First stop band for sound in a laminate of three layers

Longitudinal waves cross an infinite laminate of period 1, obeying −(p u′)′ = λ w u with λ = (2πν)². Its layers have thicknesses d = 0.1, 0.4 and 0.5, moduli p = 2, 50 and 50, and densities w = 1, 5 and 3. Bound the frequencies ν₁ and ν₂ at the edges of the first gap.

Bounds are rounded outwards (lower ones down, upper ones up). Percentages come from the printed numbers, and those after “at least” are rounded down.

The edges are the two lowest antiperiodic eigenvalues λⱼ = 1/xⱼ, and by Hadamard's theorem the period's transfer matrix has (2 + tr T)/4 = Π(1 − λxⱼ). A layer with r = d/p, m = wd and φ² = λrm multiplies (u, pu′) by [[cos φ, r sin φ/φ], [−λm sin φ/φ, cos φ]]. The running product T is a power series with exact rational coefficients, shown here cut short and rounded:

through layer | r | m | T₁₁ | T₁₂ | T₂₁ | T₂₂
1 | 0.05 | 0.1 | 1 − 0.0025λ + 1.0417×10⁻⁶λ² | 0.05 − 4.1667×10⁻⁵λ | −0.1λ + 8.3333×10⁻⁵λ² | 1 − 0.0025λ + 1.0417×10⁻⁶λ²
2 | 0.008 | 2 | 1 − 0.0113λ + 3.4508×10⁻⁵λ² | 0.058 − 0.000483λ | −2.1λ + 0.011217λ² | 1 − 0.1105λ + 0.00038171λ²
3 | 0.01 | 1.5 | 1 − 0.0398λ + 0.0002933λ² | 0.068 − 0.002048λ | −3.6λ + 0.047667λ² | 1 − 0.205λ + 0.0021618λ²

The full, unrounded product has
(2 + tr T)/4 ≈ 1 − 0.0612 λ + 0.0006137833 λ² − 2.189227×10⁻⁶ λ³ + 4.050991×10⁻⁹ λ⁴ − 4.619561×10⁻¹² λ⁵ + …

The xⱼ are the Green's operator's eigenvalues, all positive, and Newton's identities give its traces sₙ = Σ xⱼⁿ:
s₁ = Σr Σm/4 = 0.068×3.6/4 = 0.0612
s₂ ≈ 0.0612 s₁ − 0.0006137833 × 2 ≈ 0.002517873
s₃ ≈ 0.0612 s₂ − 0.0006137833 s₁ + 2.189227×10⁻⁶ × 3 ≈ 0.0001230980
s₄ ≈ 0.0612 s₃ − 0.0006137833 s₂ + 2.189227×10⁻⁶ s₁ − 4.050991×10⁻⁹ × 4 ≈ 6.105946×10⁻⁶
s₅ ≈ 0.0612 s₄ − 0.0006137833 s₃ + 2.189227×10⁻⁶ s₂ − 4.050991×10⁻⁹ s₁ + 4.619561×10⁻¹² × 5 ≈ 3.034158×10⁻⁷

Since x₁ ≤ s₁, ν₁ ≥ 0.643 (Lyapunov, Krein). The ratio sₙ/sₙ₋₁ bounds x₁ from below, being a weighted mean of the xⱼ. Likewise the roots of (s₃ − xs₂)(s₅ − xs₄) = (s₄ − xs₃)² are Ritz values, and bound x₁ and x₂ from below. From these s₂ to s₅, x² − 0.0558347x + 0.000304699 ≈ 0, so x₁ ≥ 0.049704 and x₂ ≥ 0.00613. Each leaves less of s₅ for the other: x₁⁵ + x₂⁵ ≤ s₅, with x₂ ≤ x₁, gives x₁ ≤ 0.049706 and x₂ ≤ 0.00894. The exact traces confirm all four. Without rounding, in terms of ν = 1/(2π√x), and ending at other traces, against a true gap of about 1.2423 (uncertified, from the roots of 2 + tr T):

last trace | ν₁ | ν₂ | share of the gap proved
1 | ≥ 0.643 | ≥ 0.909 | none
2 | [0.710, 0.785] | ≥ 0.939 | 12.4%
3 | [0.7135, 0.7198] | ≥ 1.17 | 36.2%
4 | [0.71384, 0.71419] | [1.42, 2.61] | 56.8%
5 | [0.7138674, 0.7138754] | [1.73, 2.04] | 81.8%
6 | [0.7138683, 0.7138686] | [1.890, 1.970] | 94.7%
7 | [0.7138683, 0.7138684] | [1.940, 1.959] | 98.7%
8 | [0.7138683, 0.7138684] | [1.9525, 1.9568] | 99.7%
9 | [0.7138683, 0.7138684] | [1.95534, 1.95628] | 99.9%

Nine traces take 30 ms and forbid 0.7138684 < ν < 1.95534, a band 93% as wide as its central frequency. By their upper bounds, the two edges supply at least 81% and 10% of s₁, and 99% and 0.23% of s₃. The travel time is Σ√(rm) ≈ 0.07071 + 0.1265 + 0.1225, so Bragg's condition gives ν ≈ 1.56, inside the gap.